Rabi-coupled bosons on the edge-centred honeycomb lattice at filling 1

Each site of the infinite edge-centred honeycomb lattice (A sites at the corners of hexagons and B sites on their edges) holds any number of bosons a and b, with n = n_a + n_b. An A site (2/5 of all) has 3 neighbours, and a B site has 2 neighbours.
H = −Σ_⟨ij⟩ K_ij + Σ u_i, with K_ij = a_i†a_j + b_i†b_j + h.c. and u = 10n_a(n_a − 1) + 10n_b(n_b − 1) + 40n_a n_b − (1/3)(a†b + b†a).
Bound e, the lowest energy per site at mean density ⟨n⟩ = 1.

Bounds and percentage ranges are rounded outwards (lower ends down, upper ends up), and the tail's coefficients down. Gaps and other percentages come from the printed numbers.

Anderson's bound writes H as a sum of overlapping cluster Hamiltonians h, each at least its lowest level. A chemical potential handles the density: replacing u by v = u − 10n shifts e by −10. Each h conserves N = Σ n, so small N can be diagonalized (levels at or near the minimum are rounded down, to certified floors). For the tail of large N, h is bounded by a sum of one-site floors, since ±K_ij ≤ n_i + n_j, and minimizing over the composition, with a†b + b†a ≤ n, gives u ≥ 10n² − (31/3)n.
A bond, from A to B, has h = −K₁₂ + (1/3)v₁ + ½v₂. For N = 0…2 the lowest levels are 0, −5.625, −8.977. For whole n the floor is (10/3)n² − (70/9)n ≥ 3n − 74/9 on A and 5n² − (67/6)n ≥ 3n − 55/6 on B, so h ≥ 3N − 313/18, which is at least −8.3889 from N = 3 on. So e ≥ 10 + 1.2 × (−8.977) ≥ −0.773.

For the star of bonds around an A site, let h be 0.9u − 8.99n at the centre, plus the mean of 0.315u − 1.905n − 1.68K over its 3 neighbours. For N = 0…7 the lowest levels are 0, −9.398, −10.287, −11.03, −11.614, −10.462, −9.124, −7.47. For whole n the floor is 9n² − 19.97n ≥ 2.5n − 13.47 on the centre and 1.05n² − 2.28n ≥ 2.5n − 5.36 on each of 3 tips, so h ≥ 2.5N − 29.55, which is at least −9.55 from N = 8 on.
For the star of bonds around a B site, let h be 0.79u − 8.28n at the centre, plus the mean of (1/15)u − (28/75)n − 0.88K over its 2 neighbours. For N = 0…7 the lowest levels are 0, −8.589, −8.895, −9.1017, −8.737, −8.244, −7.302, −6.141. For whole n the floor is 7.9n² − 17.324n ≥ (7/6)n − 10.591 on the centre and (1/3)n² − (437/450)n ≥ (7/6)n − 256/75 on each of 2 tips, so h ≥ (7/6)N − 17.418, which is at least −8.0847 from N = 8 on.
The stars add up to H with u replaced by u − 9.55n, so e ≥ 9.55 + 0.4 × (−11.614) + 0.6 × (−9.1017) ≥ −0.557.

Trial states bound e from above. The best Gutzwiller product of one-site states that was found has n = 1. On-site energy −0.333 and hopping 0 give e ≤ −0.333. Products of clusters of 2 and 1 sites, holding 1/3 of the bonds, give −0.393. Those of 3 and 2 sites, holding 1/2 of the bonds, give −0.423. A pair gas starts from n = 1 everywhere, each site in its lowest state, with energy −0.3333. Exciting a bond to the normalized first-order correction to its two sites costs Δ = 24.33, with matrix element τ = 1.905. Let ψ be the square root of a distribution that excites disjoint bonds with weight y² each, y = 0.076. As ψ ≥ 0 and no off-diagonal element of H is positive, other hops can be dropped, and a bond that is excited with probability w adds at most w(Δ − 2τ/y). The monomer–dimer recursion gives w ≥ 0.005645. With 1.2 bonds per site that adds at most −0.1747, so e ≤ −0.508.

In the table, a cluster's bonds first have equal weights within a class, each with its share of its ends. Then each u, n and bond gets its own weight. The chemical potential is optimized for every entry. Sectors up to the listed N (lower for a row's smaller clusters) are certified one by one, on symmetric states, which hold the lowest level by Perron–Frobenius. A double star is a bond and every bond that touches it. An asterisk means that the tail's floor is reached, so a higher N could do better. Gaps from the reweighted bounds to −0.508 are relative to T = 0.340, the size of the retained hopping energy in the pair gas.
clusters | sites | N ≤ | states in the largest sector | e ≥ (equal) | e ≥ (reweighted) | gap | seconds
bonds | 2 | 18 | 1330 | −0.773 | −0.773 | 78% | 0.2
pairs of adjacent bonds | 3, 3 | 6 | 246 | −0.631 | −0.594 | 25% | 0.3
stars | 4, 3 | 8 | 1324 | −0.594 | −0.557 | 14% | 0.6
double stars | 5 | 11 | 90016 | −0.571 | −0.532* | 7.1% | 84

For the double stars, leaving the weights of n, of u or of the bonds unoptimized gives −0.553, −0.566 or −0.553. With all weights free, also making equivalent sites agree on every P(n) up to n = 4 gives −0.530. Thus −0.530 ≤ e ≤ −0.508, and the Gutzwiller bound is too high by 51% to 58% of T.

With the hopping scaled by s, using reweighted stars:
s | e ≥ | Gutzwiller e ≤
1/4 | −0.346 | −0.333
1/2 | −0.386 | −0.333
3/4 | −0.455 | −0.333
5/4 | −0.696 | −0.333
3/2 | −0.877 | −0.333
2 | −1.382 | −0.438
As e is concave in s, the true hopping energy at s = 1 is at least (−0.877 + 0.508)/0.5 = −0.738 and at most (−0.508 + 0.386)/0.5 = −0.244.